Projector identities for a valence-bond solid on an open chain of four sites

H is a sum over bonds i–j of polynomials in x = Sᵢ·Sⱼ (ħ = 1). Enclose its lowest eigenvalue E₀ for
  (a) spins 1/2, 2, 2, 1/2, with 2x on 1–2, 3–4; x² + 12x on 2–3
  (b) spins 1, 2, 2, 1, with x on 1–2, 3–4; x³ + 14x² + 62x on 2–3
  (c) spins 1/2, 3/2, 3/2, 1/2, with 4x on 1–2, 3–4; 16x² + 104x on 2–3

(a) On a bond of total spin S, x = [S(S+1) − sᵢ(sᵢ+1) − sⱼ(sⱼ+1)]/2, which gives each term's whole spectrum:
bonds | S | x | term
1–2, 3–4 | 3/2, 5/2 | −3/2, 1 | −3, 2
2–3 | 0, 1, 2, 3, 4 | −6, −5, −3, 0, 4 | −36, −35, −27, 0, 64
The least values give E₀ ≥ 2·(−3) − 36 = −42.

Following Affleck, Kennedy, Lieb and Tasaki, split each spin s into 2s spins ½, put m singlets on each bond, and symmetrize each site. A bond then has S ≤ sᵢ + sⱼ − m. Expanding this state in coherent states shows that its ⟨x⟩ is (sᵢ + 1)(sⱼ + 1) times the mean of Ωᵢ·Ωⱼ for unit vectors with the weight Π(1 − Ωᵢ·Ωⱼ)ᵐ. On a bond in no loop, that mean is −m/(m + 2). In the valence-bond state,
  1–2, 3–4: m = 1 and S ≤ 3/2, so x = −3/2 and the term is −3
  2–3: m = 3 and S ≤ 1, so (x + 6)(x + 5) = x² + 11x + 30 vanishes and the term is −30 + x, with ⟨x⟩ = 3·3·(−3/5) = −27/5
This gives ⟨H⟩ = 2·(−3) − 177/5 = −207/5 = −41.4.

Hence −42 ≤ E₀ ≤ −41.4, a gap of 6.0% of the combined range of the leftover multiples of x (10). Numerically (uncertified) E₀ ≈ −41.4244, so the lower bound has 96% of the slack.

(b) The spectra are
bonds | S | x | term
1–2, 3–4 | 1, 2, 3 | −3, −1, 2 | −3, −1, 2
2–3 | 0, 1, 2, 3, 4 | −6, −5, −3, 0, 4 | −84, −85, −87, 0, 536
The least values give E₀ ≥ 2·(−3) − 87 = −93.

In the valence-bond state,
  1–2, 3–4: m = 2 and S ≤ 1, so x = −3 and the term is −3
  2–3: m = 2 and S ≤ 2, so (x + 6)(x + 5)(x + 3) = x³ + 14x² + 63x + 90 vanishes and the term is −90 − x, with ⟨x⟩ = 3·3·(−1/2) = −9/2
This gives ⟨H⟩ = 2·(−3) − 171/2 = −183/2 = −91.5.

Hence −93 ≤ E₀ ≤ −91.5, a gap of 15% of the combined range of the leftover multiples of x (10). Numerically E₀ ≈ −91.8416, so the lower bound has 77% of the slack.

(c) The spectra are
bonds | S | x | term
1–2, 3–4 | 1, 2 | −5/4, 3/4 | −5, 3
2–3 | 0, 1, 2, 3 | −15/4, −11/4, −3/4, 9/4 | −165, −165, −69, 315
The least values give E₀ ≥ 2·(−5) − 165 = −175.

In the valence-bond state,
  1–2, 3–4: m = 1 and S ≤ 1, so x = −5/4 and the term is −5
  2–3: m = 2 and S ≤ 1, so (4x + 15)(4x + 11) = 16x² + 104x + 165 vanishes and the term is −165
This gives ⟨H⟩ = 2·(−5) − 165 = −175. The bounds meet, so E₀ = −175.